NO¹⁴⁺ at a bond length of 0.3: finding a lower bound with a short, complete proof

An electron moves around two fixed nuclei on the z axis: A, of charge 8, at z = −0.15, and B, of charge 7, at z = 0.15. Its distances are a from A and b from B. E is the ground-state energy. In atomic units, without the constant Coulomb energy between A and B,
  H = −∇²/2 + V, with V = −8/a − 7/b.
A large variational calculation gives a computed E, which guides the searches but is not used in the proofs. The task is to prove a lower bound without a basis set, and to find an upper bound.

The configurations are |a − b| ≤ 0.3 ≤ a + b. Let c = (a² + b² − 0.09)/(2ab), the cosine of the angle between the directions to A and B. The lowest state is unique and has no nodes, so it is a function of a and b. With Δ = ∇²,
  |∇a|² = 1, |∇b|² = 1, ∇a·∇b = c, Δa = 2/a, Δb = 2/b.

The local energy of φ = exp(−S) is
  W = Hφ/φ = V + ΔS/2 − |∇S|²/2.
For any state ψ of this form, integration by parts gives ⟨ψ|H − W|ψ⟩ = ∫|∇ψ − ψ∇φ/φ|²/2 ≥ 0, so E ≥ inf W (Barta's inequality). Here S must be finite inside the region. It may have cusps, but no kink across a surface, which would add a delta function to W. To be checked by hand, the proof must be short, so allow at most 30 terms in the numerator of W minus a constant, as one fraction in a and b. Limits are for ε → 0⁺. Proved bounds are rounded outwards, the window comes from the printed bounds, and its percentage is rounded up.

A beam search adds simple terms to S one at a time, within that limit, with constants sized from the variational calculation. At each step it keeps up to three forms of S, judged by their gap to the computed E and the length of the numerator, and in all it tries about 110. The steps below retrace the start of the winning form, and show in hindsight that all but the last fall short of the final bound. Each new term is compared with others that are picked afterwards, from those that do clearly worse, or from the best few of those that are too long for the search.

Start with S = αa + βb, for which
  W = (α − 8)/a + (β − 7)/b − α²/2 − β²/2 − αβc.
A search over simple configurations finds a few that bound inf W from above.
  At a = ε, b = 0.3 + ε (at A), εW tends to C₁ = α − 8, which must not be negative.
  At a = 0.4, b = 0.1 (on the axis, on the side of B), W is W₁ = −α²/2 − αβ − β²/2 + 5α/2 + 10β − 90.
So inf W ≤ W₁ + 15C₁/2 = −α²/2 − αβ − β²/2 + 10α + 10β − 150 = −100 − (α + β − 10)²/2. Whatever the coefficients, that is at most −100.

Some candidates for a term γf, with all the coefficients optimized (computed):
  f | terms in the numerator | best γ | inf W
  ln(0.05 + a² + b²) | 28 | no gain (meaning under about 1% of what is left to gain)
  b/(0.2 + a) | 21 | −1.7 | −93
  a² | 10 | no gain
  (a − b)² | 15 | −4.9 | −62
  (a − b)⁴ | 37 | −28 | −72
  a/(0.3 + b) | 21 | −2.7 | −86
The winning form has f = (a − b)², for which Δf = 12 − 4a/b − 4b/a − 4c, so that S = αa + βb + γ(a − b)².
The winning form has one more term, ln(0.6 + a − b), which raises inf W to about −60.8 (computed). But no short proof is found beyond this step, so stop here.
This step's optimum has α ≈ 5.77, β ≈ 4.23 and γ ≈ −4.88. To leave room to round the coefficients, aim for E ≥ −62.4. No short proof of that is found, nor of E ≥ −63, so settle for E ≥ −65. The best bound proved along the way is E ≥ −63, with S = 6a + 21b/5 − 5(a − b)², but its proof is not short enough to check by hand.

Round the coefficients to fractions one at a time, optimizing the rest again. Repeat with larger denominators, and keep the shortest proof found. With S = 6a + 9b/2 − 5(a − b)²,
  ∂S/∂a = 6 − 10(a − b)
  ∂S/∂b = 9/2 + 10(a − b)
  ΔS = 12/a + 9/b − 60 + 20a/b + 20b/a + 20c
Multiply W + 65 by D = 200ab, which is positive, one part at a time:
  D(V + 65) = −1400a − 1600b + 13000ab
  DΔS/2 = −90 + 900a + 1200b + 3000a² − 6000ab + 3000b²
  D|∇S|²/2 = 400ab(3 − 5a + 5b)² + (3 − 5a + 5b)(9 + 20a − 20b)(−9 + 100a² + 100b²) + 25ab(9 + 20a − 20b)²
    = −243 − 135a + 135b + 3600a² + 3825ab + 3600b² + 1500a³ − 4500a²b + 4500ab² − 1500b³ − 10000a⁴ + 40000a³b − 60000a²b² + 40000ab³ − 10000b⁴
  N = D(W + 65) = 153 − 365a − 535b − 600a² + 3175ab − 600b² − 1500a³ + 4500a²b − 4500ab² + 1500b³ + 10000a⁴ − 40000a³b + 60000a²b² − 40000ab³ + 10000b⁴
Put a = 3/10 − 3v/10 + w and b = 3v/10 + w, with 0 ≤ v ≤ 1 and w ≥ 0. Then
  N = 30 − 62.25v − 307.5w + 1064.25v² + 1975w² − 2268v³ + 1296v⁴
Rounding each coefficient down gives N ≥ 0.1Q, where
  Q = 300 − 623v − 3080w + 10600v² + 19700w² − 22700v³ + 12900v⁴
    Its terms come closest to cancelling near v = 0.87, w = 0.079, so try simple squares, including some that are small there, and choose among them by linear programming:
    = 240v²(6 − 7v)² + 154(1 − 10w)² + 20v²(1 − v)²(34 + 5v) + 128(1 − v)⁵ + 18 + 17v + 4300w² + 20v⁴ + 28v⁵
In the final forms, every term is a product of squares and of factors that are nonnegative in the allowed ranges, so W ≥ −65 everywhere, and E ≥ −65.

For an upper bound, try ψ = P exp(−S), with S = α(a + b) and P a polynomial. With the parameters optimized (computed), a constant polynomial gives −57.18.
For one more term in it, 13 candidates are tried. The best, and a few of those that do clearly worse, would give:
  (a − b)⁴: −58.42
  (a − b)²: −58.73
  a: −57.48
  b³: −58.06
Keep (a − b)².

Take S = 5(a + b) and P = 1 + 5(a − b)². By the variational principle E ≤ ⟨WP² + |∇P|²/2⟩/⟨P²⟩, where ⟨X⟩ is the mean of X with weight exp(−2S). Here
  W = V + ΔS/2 − |∇S|²/2 = −3/a − 2/b − 25 − 25c
  P² = 1 + 10a² − 20ab + 10b² + 25a⁴ − 100a³b + 150a²b² − 100ab³ + 25b⁴
  |∇P|²/2 = 100a²(1 − c) + 200ab(c − 1) + 100b²(1 − c)
Put a = 0.15(λ + μ) and b = 0.15(λ − μ). The volume element is proportional to λ² − μ², with μ from −1 to 1 and λ from 1 to ∞. Every integrand is then a polynomial times exp(−kλ), and the integrals Aₙ of λⁿ exp(−kλ) obey Aₙ = A₀ + nAₙ₋₁/k.
With the exact means, ⟨P²⟩ ≈ 1.2792 and ⟨WP² + |∇P|²/2⟩ = −2627/35, which proves E ≤ −58.67.

Together, −65 ≤ E ≤ −58.67, a window of 6.33. The continuum starts at 0, so the state is bound, and the window is at most 11% of its binding energy.